How a Zeeman field on C2 polarizes the rest of borepin

Borepin, C₆H₇B, is the planar ring BH–CH–CH–CH–CH–CH–CH, numbered 1 to 7 in that order. The ring atoms lie on a circle in the yz plane, with z pointing from its centre to B1 and numbers increasing from +z towards +y, and outside bonds are radial. Its bonds, and their symmetric copies, are B1–C2 = 1.53, C2–C3 = 1.38, C3–C4 = 1.42, C4–C5 = 1.38, B–H = 1.19 and C–H = 1.09 Å. Ĥ is the Coulomb Hamiltonian of 6 π electrons (42 more are frozen) in 7 orbitals: π₁² π₂² π₃² of Hartree–Fock (RHF) in cc-pVDZ, and the 4 virtual π combinations closest to the STO-3G space. Its rounded integrals define a finite-basis problem, not the continuum one. Energies are in Eh, with totals counted from E(RHF) = −255.954 Eh. The Fock levels are π₁ −0.479 (25% each on C4 and C5), π₂ −0.373 (28% each on C3 and C6), π₃ −0.315, π₄ 0.151 (25% each on C2 and C7), π₅ 0.170 (42% on B1), π₆ 0.417 (25% each on C4 and C5) and π₇ 0.442 (41% on B1). Percentages are uncertified weights of orbitals on atoms and, below, of vectors in excitations i → a of the RHF determinant (only the largest are listed).

ψ is the lowest of 254 ¹A₁ states (in C₂v), with energy E₀. Let O_b be the π spin S_z on atom b, in Löwdin-orthogonalized projections of the valence STO-3G functions. Adding −εO_a to Ĥ, where a is C2, changes ⟨O_b⟩ by εR_b to first order. Bound R_b, first when b is C4. Bounds are rounded outwards. Widths are taken from the printed bounds; other table entries, intermediate steps and diagnostics use unrounded values.

As an exception, the self-response's ratio to the uncoupled one comes from the printed numbers. Its range is rounded outwards.

R_b = 2⟨f|K⁻¹|g⟩, where K = Ĥ − E₀, and f and g are O_aψ and O_bψ, both triplets. An untimed diagonalization, then verified, supplies ψ and the gap in K ⪰ Δ for each symmetry in which f has a part:
symmetry | states | lowest state | Δ | f consists of | ‖f‖ | ‖g‖ | ⟨f, g⟩
³A₁ | 288 | 44% π₃ → π₅ | 0.193 | 36% π₂ → π₄ and 30% π₃ → π₇ | 0.2698 | 0.1538 | −0.0062
³B₂ | 300 | 77% π₃ → π₄ | 0.152 | 38% π₃ → π₄ and 24% π₂ → π₇ | 0.2933 | 0.3699 | 0.0194

For any x and y, with residuals r = f − Kx and s = g − Ky, J = ⟨f, y⟩ + ⟨x, s⟩ is off by ⟨r|K⁻¹|s⟩. As ‖2K⁻¹ − 1/Δ‖ ≤ 1/Δ, R_b lies in 2J + (⟨r, s⟩ ± ‖r‖‖s‖)/Δ, summed over symmetries (Barnsley–Robinson). With x = y = 0 this is (−0.006162 ± 0.2698×0.1538)/0.193 + (0.01935 ± 0.2933×0.3699)/0.152 ≈ [−0.84, 1.03]. Taking x = f/ω, with f's mean excitation energy ω = 0.292 and 0.243, and y likewise, gives 0.2242 + (−0.0007833 ± 0.1190×0.05830)/0.193 + (0.01172 ± 0.1557×0.1873)/0.152 ≈ [0.06, 0.53]. Later rows make J stationary in larger spaces: the span of O_cψ over all atoms c, or excitations of the determinant. Widths are relative to the uncertified R_b = 0.325.
x and y | dimension | ms | 2J | centre shift | ± | R_b | relative width | R_a
x = y = 0 | 0 | 2 | 0 | 0.095 | 0.929 | [−0.84, 1.03] | 575% | [0.00, 1.89]
x ∝ f, y ∝ g | 2 | 2 | 0.224 | 0.073 | 0.228 | [0.06, 0.53] | 145% | [1.20, 1.68]
span of all O_cψ | 6 | 3 | 0.216 | 0.13 | 0.196 | [0.15, 0.55] | 123% | [1.28, 1.67]
singles | 12 | 4 | 0.217 | 0.281 | 0.874 | [−0.38, 1.38] | 542% | [1.02, 2.81]
up to doubles | 96 | 3 | 0.195 | 0.316 | 0.79 | [−0.28, 1.31] | 489% | [1.11, 2.76]
up to triples | 312 | 4 | 0.322 | 0.024 | 0.082 | [0.26, 0.43] | 52% | [1.42, 1.59]
up to quadruples | 510 | 7 | 0.321 | 0.0258 | 0.0415 | [0.305, 0.389] | 26% | [1.431, 1.517]
up to quintuples | 582 | 7 | 0.325415 | 0.00008 | 0.00014 | [0.32535, 0.32564] | 0.089% | [1.43863, 1.43911]

The 6 vectors made from the correlated ψ give an interval 4.0 times narrower than the 96 excitations of the determinant.

For all atoms, beside the uncertified sum over uncoupled RHF orbitals:
b | bonds from C2 | ⟨f, g⟩ | uncoupled | x ∝ f, y ∝ g | span of all O_cψ | up to quintuples | first of all the trial spaces to fix the sign
C2 | 0 | 0.1588 | 0.396 | [1.20, 1.68] | [1.28, 1.67] | [1.43863, 1.43911] | x ∝ f, y ∝ g
B1 | 1 | −0.0247 | −0.053 | [−0.14, −0.01] | [−0.078, −0.014] | [−0.04709, −0.04693] | x ∝ f, y ∝ g
C3 | 1 | −0.1149 | −0.238 | [−1.29, −0.84] | [−1.29, −0.92] | [−1.07225, −1.07202] | x ∝ f, y ∝ g
C4 | 2 | 0.0132 | 0.008 | [0.06, 0.53] | [0.15, 0.55] | [0.32535, 0.32564] | x ∝ f, y ∝ g
C7 | 2 | −0.0132 | −0.036 | [−0.53, −0.06] | [−0.51, −0.11] | [−0.28591, −0.28543] | x ∝ f, y ∝ g
C5 | 3 | −0.0255 | −0.072 | [−0.69, −0.23] | [−0.73, −0.33] | [−0.51140, −0.51111] | x ∝ f, y ∝ g
C6 | 3 | 0.0064 | −0.005 | [−0.06, 0.39] | [−0.01, 0.36] | [0.15160, 0.15182] | up to triples

Alternation of the sign with the number of bonds provably fails at C7 and C6. The uncoupled estimate has the wrong sign at C6. By the best bounds on R_a, the self-response is 3.63 to 3.64 times the uncoupled one.